Nine particles with a linear potential: the lowest level of each permutation symmetry

Nine particles of equal mass move in the three-dimensional continuum at zero total momentum, with H = Σpᵢ²/2m + Σv(rᵢⱼ) over 36 pairs and v(r) = r. Units are ħ = m = 1. Functions of their positions are sorted by Young diagrams, from the symmetric [9] to the antisymmetric [1,1,1,1,1,1,1,1,1]. Bound the bottom E of the spectrum for each diagram with at most four rows. Which orderings follow?

Bounds and ranges are rounded outwards (lower ends down, upper ends up); error margins can move even an exact value by one in its last digit. Gaps come from the printed numbers.

Pairs. At zero total momentum H is the sum over pairs of ap² + v with a = 2/9 (Hall–Post), so an even pair is above that operator's lowest even level, and an odd pair above its lowest odd one. These are at least 1.416 and 2.035. On average, even pairs outnumber odd ones by the diagram's content, Σ(column − row).
Stars. H is also half the sum, over each choice of a central particle, of the others moving independently around it in ap² + v with a = 1/8 (Lévy-Leblond). They must fill its levels as if each column of the diagram were one kind of fermion. Let Fₙ be the sum of the lowest n states; labels such as 1p count the levels within a partial wave. A column of length n then contributes [(9 − n)Fₙ + nFₙ₋₁]/2. The lowest states are at or above 1.169 (1s) and 1.680 (1p ×3).
diagram | content | even, odd pairs | pairs: E ≥
[9] | 36 | 36, 0 | 50.97
[8,1] | 27 | 31.5, 4.5 | 53.76
[7,2] | 20 | 28, 8 | 55.92
[7,1,1] | 18 | 27, 9 | 56.54
[6,3] | 15 | 25.5, 10.5 | 57.47
[6,2,1] | 12 | 24, 12 | 58.40
[6,1,1,1] | 9 | 22.5, 13.5 | 59.33
[5,4] | 12 | 24, 12 | 58.40
[5,3,1] | 8 | 22, 14 | 59.64
[5,2,2] | 6 | 21, 15 | 60.26
[5,2,1,1] | 4 | 20, 16 | 60.88
[4,4,1] | 6 | 21, 15 | 60.26
[4,3,2] | 3 | 19.5, 16.5 | 61.18
[4,3,1,1] | 1 | 18.5, 17.5 | 61.80
[4,2,2,1] | −1 | 17.5, 18.5 | 62.42
[3,3,3] | 0 | 18, 18 | 62.11
[3,3,2,1] | −3 | 16.5, 19.5 | 63.04
[3,2,2,2] | −6 | 15, 21 | 63.97
Stars beat pairs for none of these; for [3,2,2,2] they give 5 F₄ + 4 F₃ + 4 F₁ ≥ 53.83.

Upper bounds come from one determinant for each column, a product that has exactly that symmetry because the columns fill nested sets of oscillator orbitals, the lowest being exp(−r²/2s), filled in the order x, y, z, xx, xy, xz, yy, …. With Q quanta, their internal kinetic energy is (Q + 12)/2s, and their potential energy is a sum of Talmi integrals Iₖ, the means of v in the densities r²ᵏ exp(−r²/2s). As v is concave in r², any tangent α + λr² lies above it, and that solvable problem bounds E from the same side (envelope theory). The gap to the best lower bound is relative to the trial state's kinetic energy.
diagram | Q | ⟨V⟩ | s | E ≤ | envelope: E ≤ | gap
[9] | 0 | 36I₀ | 0.352 | 51.13 | 54.01 | 0.94%
[8,1] | 1 | (63/2)I₀ + (9/2)I₁ | 0.361 | 53.97 | 56.97 | 1.2%
[7,2] | 2 | (111/4)I₀ + (15/2)I₁ + (3/4)I₂ | 0.37 | 56.73 | 59.85 | 4.3%
[7,1,1] | 2 | 27I₀ + 9I₁ | 0.37 | 56.78 | 59.85 | 1.3%
[6,3] | 3 | (99/4)I₀ + 9I₁ + (9/4)I₂ | 0.379 | 59.43 | 62.67 | 9.9%
[6,2,1] | 3 | (47/2)I₀ + (23/2)I₁ + I₂ | 0.378 | 59.52 | 62.67 | 5.6%
[6,1,1,1] | 3 | (45/2)I₀ + (27/2)I₁ | 0.378 | 59.58 | 62.67 | 1.3%
[5,4] | 4 | (45/2)I₀ + 9I₁ + (9/2)I₂ | 0.387 | 62.07 | 65.42 | 18%
[5,3,1] | 4 | (83/4)I₀ + (25/2)I₁ + (11/4)I₂ | 0.386 | 62.19 | 65.42 | 12%
[5,2,2] | 4 | 20I₀ + 14I₁ + 2I₂ | 0.386 | 62.24 | 65.42 | 9.6%
[5,2,1,1] | 4 | (77/4)I₀ + (31/2)I₁ + (5/4)I₂ | 0.385 | 62.29 | 65.42 | 6.8%
[4,4,1] | 5 | (75/4)I₀ + 12I₁ + (21/4)I₂ | 0.394 | 64.80 | 68.12 | 21%
[4,3,2] | 5 | (35/2)I₀ + (29/2)I₁ + 4I₂ | 0.393 | 64.88 | 68.12 | 17%
[4,3,1,1] | 5 | (67/4)I₀ + 16I₁ + (13/4)I₂ | 0.393 | 64.93 | 68.12 | 14%
[4,2,2,1] | 5 | 16I₀ + (35/2)I₁ + (5/2)I₂ | 0.392 | 64.98 | 68.12 | 12%
[3,3,3] | 6 | 15I₀ + 15I₁ + 6I₂ | 0.4 | 67.52 | 70.77 | 24%
[3,3,2,1] | 6 | (55/4)I₀ + (35/2)I₁ + (19/4)I₂ | 0.399 | 67.60 | 70.77 | 20%
[3,2,2,2] | 6 | (51/4)I₀ + (39/2)I₁ + (15/4)I₂ | 0.399 | 67.67 | 70.77 | 16%

What follows. The bounds order 104 of the 153 pairs of diagrams, through chains of these steps: [9] is below [8,1]; [8,1] is below [7,2] and [7,1,1]; [7,2] and [7,1,1] are below [6,3], [6,2,1], [6,1,1,1] and [5,4]; [6,3], [6,2,1] and [6,1,1,1] are below [5,3,1], [5,2,2], [5,2,1,1], [4,4,1], [4,3,2], [4,3,1,1] and [3,3,3]; [5,4] is below [4,2,2,1], [3,3,3], [3,3,2,1] and [3,2,2,2]; [5,3,1], [5,2,2] and [5,2,1,1] are below [4,2,2,1], [3,3,2,1] and [3,2,2,2]. Among them are [7,1,1] < [6,3], [7,1,1] < [5,4] and [6,1,1,1] < [5,3,1], where neither diagram comes from the other by moving boxes downwards. The step from [9] to [8,1] costs between 2.63 and 3.00.